He⁺ in a harmonic well and in an electric field of 1.5, m = 1: a lower bound from the local energy, built term by term

An electron moves at distance r from a nucleus of charge 2 fixed at the origin. A harmonic trap centred on the origin has frequency 1 along z and 0 across. An electric field of 1.5 is parallel to z. E is the lowest level with angular momentum 1 about the z axis. In atomic units
  H = −∇²/2 + V, with V = −2/r + 3z/2 + z²/2.
A large variational calculation gives E ≈ −1.104507 (computed). The task is to prove a lower bound without a basis set.

The configurations are |z| ≤ r. The lowest state is unique and has no nodes beyond those that its symmetry forces, so it is χ times a function of r and z, where χ = x + iy. As ∇²χ = 0, ∇²(χf) = χΔf, where Δf = ∇²f + 2∇χ·∇f/χ. Then
  |∇r|² = 1, |∇z|² = 1, ∇r·∇z = z/r, Δr = 4/r, Δz = 0.

The local energy of φ = χ exp(−S) is
  W = Hφ/φ = V + ΔS/2 − |∇S|²/2.
For any state ψ of this form, integration by parts gives ⟨ψ|H − W|ψ⟩ = ∫|∇ψ − ψ∇φ/φ|²/2 ≥ 0, so E ≥ inf W (Barta's inequality). Here S must be finite inside the region. It may have cusps, but no kink across a surface, which would add a delta function to W. W is concave in the coefficients of S, so optimizing them is a convex problem with one constraint for each configuration, and only a few constraints are active. Adding a multiple of f to S changes W at the rate Δf/2 − ∇S·∇f. It can raise the best bound by at most its coefficient times the sum of these rates, weighted by the active constraints' Lagrange multipliers. Limits are for ε → 0⁺. Where W diverges, the constraint is that its leading coefficient is not negative, and the rates are those of that coefficient. The rates use the printed coefficients. Multipliers and optimized values are only computed. The multipliers add up to 1, apart from those where W diverges, and negligible ones are left out. “Proved” means that W ≥ the bound, with its denominators cleared, was verified rigorously for all configurations by Bernstein subdivision. Proved bounds are rounded down, and the gaps and their percentages come from the bounds and E as printed.

Start with S = αr + βz, for which
  W = 2(α − 1)/r − α²/2 − β²/2 − αβz/r + 3z/2 + z²/2.
With β = 0 and α = 1, E ≥ −1.63 is proved, which leaves a gap of 0.53 to the computed E.
At the optimum, the active constraints are:
  (1) r = 1/ε + 1.5, z = −1.5 (far away, at 90° to +z): W → −α²/2 − β²/2 − 9/8, multiplier 1
  (2) r = ε, z = 0 (at the origin, at 90° to +z): εW → 2α − 2, multiplier 0.5
Constraint (1) lies on r = 1/ε + ℓ, z = −ℓ for some ℓ, where
  W → −α²/2 − β²/2 − 3ℓ/2 + ℓ²/2.

Each new term comes from a scan of simple ones, with constants sized from the variational wave function. Every candidate in turn is added, with all the coefficients roughly optimized, and one is picked by how much of the gap it closes, with a penalty for a long Δf. The other candidates shown are sampled afterwards, favouring those that gain, but leaving out any that beat it or nearly tie. Pairs of the candidates shown are tried too, though some may be skipped. A pair is kept only if it looks clearly better than those tried that include the term picked and have no tiny coefficient. The search also tries dropping a term that it added earlier, or changing any constant in it. These tries are reported only when they are adopted.

Round 1. About 40 candidates are tried for a term γf, including these:
  f = ln(5 + z²), Δf = 2/(5 + z²) − 4z²/(5 + z²)².
  f = z², Δf = 2.
  f = r²/(1 + r), Δf = 10/(1 + r) − 8r/(1 + r)² + 2r²/(1 + r)³.
  f = r², Δf = 10. It makes ε²W → −2γ² at r = 1/ε, z = 0, so γ = 0.
  f = z²/(3 + r²), Δf = 2/(3 + r²) − 18z²/(3 + r²)² + 8r²z²/(3 + r²)³.
  f = z²/(1 + r)², Δf = 2/(1 + r)² − 16z²/(r(1 + r)³) + 6z²/(1 + r)⁴.
With all the coefficients optimized again:
  f | rates at (1), (2) | weighted sum | best γ | bound
  ln(5 + z²) | 0.052, 0 | 0.052 | 2.2 | −1.53
  z² | 1, 0 | 1 | 0.26 | −1.39
  r²/(1 + r) | −1, 0 | −1 | −0.21 | −1.51
  z²/(3 + r²) | 0, 0 | 0 | no gain (meaning under about 1% of what is left to gain)
  z²/(1 + r)² | 0, 0 | 0 | no gain
Keep z², so that S = αr + βz + γz².
With γ = 0.26, β = 0.91 and α = 1.01, E ≥ −1.39 is proved, which leaves a gap of 0.29.
At the optimum, the active constraints are:
  (1) r = 1/ε + 1.4, z = −1.4 (far away, at 90° to +z): W → −0.5α² − 0.5β² + 2.8βγ − 3.92γ² + γ − 1.12, multiplier 0.66
  (2) r = 2.14, z = −2.14 (along −z): multiplier 0.25
  (3) r = 0.19, z = 0.19 (along +z): multiplier 0.09
Constraint (2) lies on r = ℓ, z = −ℓ for some ℓ, where
  W = 2(α − 1)/ℓ + γ − 3ℓ/2 + ℓ²/2 − (α − β + 2γℓ)²/2.

Round 2. About 40 candidates are tried for a term δf, including these:
  f = r²/(1 + r).
  f = z²/(1 + r)².
  f = r². It makes ε²W → −2δ² at r = 1/ε, z = 0, so δ = 0.
  f = z³/r², Δf = 6z/r² − 14z³/r⁴.
  f = 1/(2 + r − z), Δf = −8/(r(2 + r − z)³).
  f = z³/(1 + r), Δf = 6z/(1 + r) − 10z³/(r(1 + r)²) + 2z³/(1 + r)³.
With all the coefficients optimized again:
  f | rates at (1), (2), (3) | weighted sum | best δ | bound
  r²/(1 + r) | −1.0, −0.22, 3.1 | −0.44 | −0.72 | −1.286
  z²/(1 + r)² | 0, −0.48, −0.60 | −0.17 | −1.0 | −1.309
  z³/r² | 0, 3.1, −23 | −1.3 | −0.0046 | −1.380
  1/(2 + r − z) | 0, 0.054, −2.6 | −0.22 | −2.1 | −1.221
  z³/(1 + r) | 0, 4.1, 0.18 | 1.0 | 0.033 | −1.356
Keep 1/(2 + r − z), so that S = αr + βz + γz² + δ/(2 + r − z).
With δ = −2, γ = 0.34, β = 1.42 and α = 0.75, E ≥ −1.225 is proved, which leaves a gap of 0.12.
At the optimum, the active constraints are:
  (1) r = 1.76, z = −1.76 (along −z): multiplier 0.59
  (2) r = 1/ε + 1, z = −1 (far away, at 90° to +z): W → −α²/2 − β²/2 + 2βγ − 2γ² + γ − 1, multiplier 0.37
  (3) r = 1, z = 0.9 (at 26° to +z): multiplier 0.04

Round 3. About 35 candidates are tried for a term ηf, including these:
  f = z/(10 + r)², Δf = 6z/(10 + r)⁴ − 12z/(r(10 + r)³).
  f = z²/(3 + r), Δf = 2/(3 + r) − 8z²/(r(3 + r)²) + 2z²/(3 + r)³.
  f = z/(3 + r)², Δf = 6z/(3 + r)⁴ − 12z/(r(3 + r)³).
  f = z/(10 + r), Δf = 2z/(10 + r)³ − 6z/(r(10 + r)²).
With all the coefficients optimized again:
  f | rates at (1), (2), (3) | weighted sum | best η | bound
  z/(10 + r)² | 0.0067, 0, −0.022 | 0.0031 | 90 | −1.166
  z²/(3 + r) | −0.47, 0, −1.0 | −0.32 | −0.73 | −1.139
  z/(3 + r)² | 0.053, 0, −0.17 | 0.024 | 4.4 | −1.186
  z/(10 + r) | 0.068, 0, −0.24 | 0.031 | 11 | −1.164
Keep z²/(3 + r), so that S = αr + βz + γz² + δ/(2 + r − z) + ηz²/(3 + r).
With η = −0.7, δ = −2, γ = 0.486, β = 1.438 and α = 0.74, E ≥ −1.141 is proved, which leaves a gap of 0.036.
At the optimum, the active constraints are:
  (1) r = 2.68, z = −1.19 (at 116° to +z): multiplier 0.85
  (2) r = 3, z = −3 (along −z): multiplier 0.11
  (3) r = 1, z = 0.5 (at 60° to +z): multiplier 0.04

Round 4. About 30 candidates are tried for a term ζf, including these:
  f = ln(3 + r), Δf = 4/(r(3 + r)) − 1/(3 + r)².
  f = z³/(3 + r), Δf = 6z/(3 + r) − 10z³/(r(3 + r)²) + 2z³/(3 + r)³.
  f = z³/(1 + r).
  f = ln(10 + r), Δf = 4/(r(10 + r)) − 1/(10 + r)².
  f = z/(1 + r)², Δf = 6z/(1 + r)⁴ − 12z/(r(1 + r)³).
The rates are left out, because not all their weighted sums are reliable.
With all the coefficients optimized again:
  f | best ζ | bound
  ln(3 + r) | −1.3 | −1.124
  z³/(3 + r) | 0.0048 | −1.139
  z³/(1 + r) | 0.0040 | −1.139
  ln(10 + r) | −3.1 | −1.131
  z/(1 + r)² | −0.29 | −1.135
Keep ln(3 + r), so that S = αr + βz + γz² + δ/(2 + r − z) + ηz²/(3 + r) + ζ ln(3 + r).
With ζ = −1.3, η = −0.62, δ = −2.6, γ = 0.479, β = 1.484 and α = 0.963, E ≥ −1.1244 is proved, which leaves a gap of 0.020.
At the optimum, the active constraints are:
  (1) r = 2.76, z = −1.15 (at 115° to +z): multiplier 0.75
  (2) r = 3, z = −3 (along −z): multiplier 0.14
  (3) r = 0.96, z = −0.21 (at 103° to +z): multiplier 0.07
  (4) r = 1/ε + 1, z = −1 (far away, at 90° to +z): W → −α²/2 − β²/2 + 2βγ − 2γ² + γ − 1, multiplier 0.04

Round 5. About 25 candidates are tried for a term κf, including these:
  f = 1/(10 + r − z), Δf = −40/(r(10 + r − z)³).
  f = ln(5 + z²).
  f = z³/(1 + r).
  f = z²/(3 + r²).
  f = z²/r, Δf = 2/r − 6z²/r³.
  f = 1/(5 + r − z), Δf = −20/(r(5 + r − z)³).
With all the coefficients optimized again:
  f | rates at (1), (2), (3), (4) | weighted sum | best κ | bound
  1/(10 + r − z) | −0.000635, 0.0121, −0.0168, 0 | 0.000042 | no gain
  ln(5 + z²) | 0.17, −0.77, 0.27, 0.29 | 0.050 | 0.096 | −1.1198
  z³/(1 + r) | −1.0, 9.0, −0.37, 0 | 0.48 | 0.0041 | −1.1223
  z²/(3 + r²) | 0.11, −0.51, 0.33, 0 | 0.034 | 0.12 | −1.1201
  z²/r | 0.45, −2.4, 1.3, 0 | 0.093 | 0.018 | −1.1221
  1/(5 + r − z) | −0.000107, 0.0265, −0.0506, 0 | 0.000088 | no gain
Keep ln(5 + z²), so that S = αr + βz + γz² + δ/(2 + r − z) + ηz²/(3 + r) + ζ ln(3 + r) + κ ln(5 + z²).
With κ = 0.09, ζ = −1.4, η = −0.66, δ = −2.8, γ = 0.4818, β = 1.5097 and α = 0.974, E ≥ −1.1201 is proved, which leaves a gap of 0.016.

In all, S = 0.974r + 1.5097z + 0.4818z² − 2.8/(2 + r − z) − 0.66z²/(3 + r) − 1.4 ln(3 + r) + 0.09 ln(5 + z²)
gives E ≥ −1.1201. The gap is 3.0% of the first one. Optimized, all the terms give −1.1198, and leaving out one that was added earlier would give:
  without z²: −1.41
  without 1/(2 + r − z): −1.207
  without z²/(3 + r): −1.199
  without ln(3 + r): −1.138